Hydrogen in a spherical cavity with a screening cloud: Temple and Lehmann bounds

In atomic units, H = −½∇² − 1/r + 0.375 − 0.0078125r² acts in the 3D continuum region r < 4, with ψ = 0 at r = 4. The terms after the first two are the potential of a uniform cloud of charge −1 that fills the ball. Enclose E, the second level with ℓ = 0. Levels are counted within that sector.

Bounds, including intermediate ones, are rounded outwards (lower ones down, upper ones up). Gaps and percentages come from the printed numbers.

If E < ρ ≤ E₃, the third level, then (H − E)(H − ρ) ≥ 0. That gives Temple's E ≥ ⟨H⟩ − variance/(ρ − ⟨H⟩) whenever ⟨H⟩ < ρ. The terms 0.375 − 0.0078125r² are at least 0.25. Removing the wall at r = 4 lowers every level, to the Coulomb level n = 3, so E₃ ≥ −1²/(2·3²) + 0.25 ≥ 0.1944. A share 0.42 of the kinetic energy holds −1/r above its level n = 1, −0.5/0.42. The other 0.58 sees the empty cavity, whose third level exceeds 2.775, so E₃ ≥ 0.58·2.775 − 0.5/0.42 + 0.25 ≥ 0.6690. The tangent 1/r ≤ (1/8)/r² + 2 turns the empty cavity's Bessel order 1/2 into 0. That function's third positive zero exceeds 8.653, so E₃ ≥ 8.653²/32 − 2 + 0.25 ≥ 0.5898. For a higher floor, a polynomial with two nodes whose local energy Hψ/ψ is proved to exceed 2.2 shows that E₃ does too. Take ρ = 2.2.

Put r = 4x and write the radial function as f(x). On 0 < x < 1,
  Hf = [−x f″ − 2f′ − (8 − 12x + 4x³)f]/(32x).
The measure is x² dx, and f needs f(1) = 0. The first three basis functions are
  f₁ = 1 − x,  Hf₁ = −(3/16)/x + 5/8 − (3/8)x − (1/8)x² + (1/8)x³
  f₂ = x − x²,  Hf₂ = −(1/16)/x − 1/16 + (5/8)x − (3/8)x² − (1/8)x³ + (1/8)x⁴
  f₃ = x² − x³,  Hf₃ = −3/16 + (1/8)x + (5/8)x² − (3/8)x³ − (1/8)x⁴ + (1/8)x⁵
i, j | ⟨fᵢ, fⱼ⟩ | ⟨fᵢ, Hfⱼ⟩ | ⟨Hfᵢ, Hfⱼ⟩
1, 1 | 1/30 | 1/1120 | 437/80640
1, 2 | 1/60 | 1/420 | 643/161280
2, 2 | 1/105 | 31/10080 | 3691/887040
1, 3 | 1/105 | 41/20160 | 4973/1774080
2, 3 | 1/168 | 53/20160 | 14263/3548160
3, 3 | 1/252 | 269/110880 | 108593/23063040

The 2×2 secular equation 1344ε² − 1072ε − 99 = 0 has roots −0.083590 and 0.88121 (rounded up), so E ≤ 0.88121. Lehmann's vector, which maximizes the Temple bound, is near
  f = 2f₁ − 5f₂ = 2 − 7x + 5x²,
  Hf = −(1/16)/x + 25/16 − (31/8)x + (13/8)x² + (7/8)x³ − (5/8)x⁴,
with ⟨H⟩ = 331/384 ≈ 0.8620 and variance 0.4636. Subtracting 0.4636/1.338 ≈ 0.3465 gives E ≥ 0.515.
The 3×3 secular equation 25344ε³ − 80880ε² + 38652ε + 5885 = 0 has roots −0.12064, 0.75178 and 2.5602 (rounded up), so E ≤ 0.75178. Lehmann's vector is near
  f = 9f₁ − 30f₂ + 17f₃ = 9 − 39x + 47x² − 17x³,
  Hf = (3/16)/x + 69/16 − 20x + (83/4)x² − (3/2)x³ − (47/8)x⁴ + (17/8)x⁵,
with ⟨H⟩ = 21773/28952 ≈ 0.75204 and variance 0.006135. Subtracting 0.006135/1.448 ≈ 0.00424 gives E ≥ 0.74780.

More polynomials close the gap, which is given relative to Δ = E₃ − E ≈ 1.45:
functions | Ritz upper | Temple with Ritz's vector | Lehmann lower | gap/Δ | seconds
2 | 0.89 | 0.49 | 0.51 | 0.26 | 0.003
3 | 0.7518 | 0.7471 | 0.7478 | 0.0028 | 0.003
4 | 0.75149 | 0.74770 | 0.75092 | 3.9e-4 | 0.004
5 | 0.751172704 | 0.751171846 | 0.751172638 | 4.6e-8 | 0.007

The lower bound that each floor gives, with three functions:
floor | ρ | Lehmann
free atom | 0.1944 | no bound
shared kinetic energy | 0.669 | no bound
inverse-square tangent | 0.5898 | no bound
local energy | 2.2 | 0.74784
At ρ = 2.2, raising the lower bound from 0.7478 to 0.751172638 closes 84% of the 3-function gap.

Local-energy bounds on the lowest level at four values of ℓ:
ℓ | lower | upper
0 | −0.1264 | −0.1263
1 | 0.4775 | 0.4776
2 | 0.9443 | 0.9444
3 | 1.4588 | 1.4589
So E lies above the lowest levels of ℓ = 0 and 1, and below every level of ℓ = 2 and 3.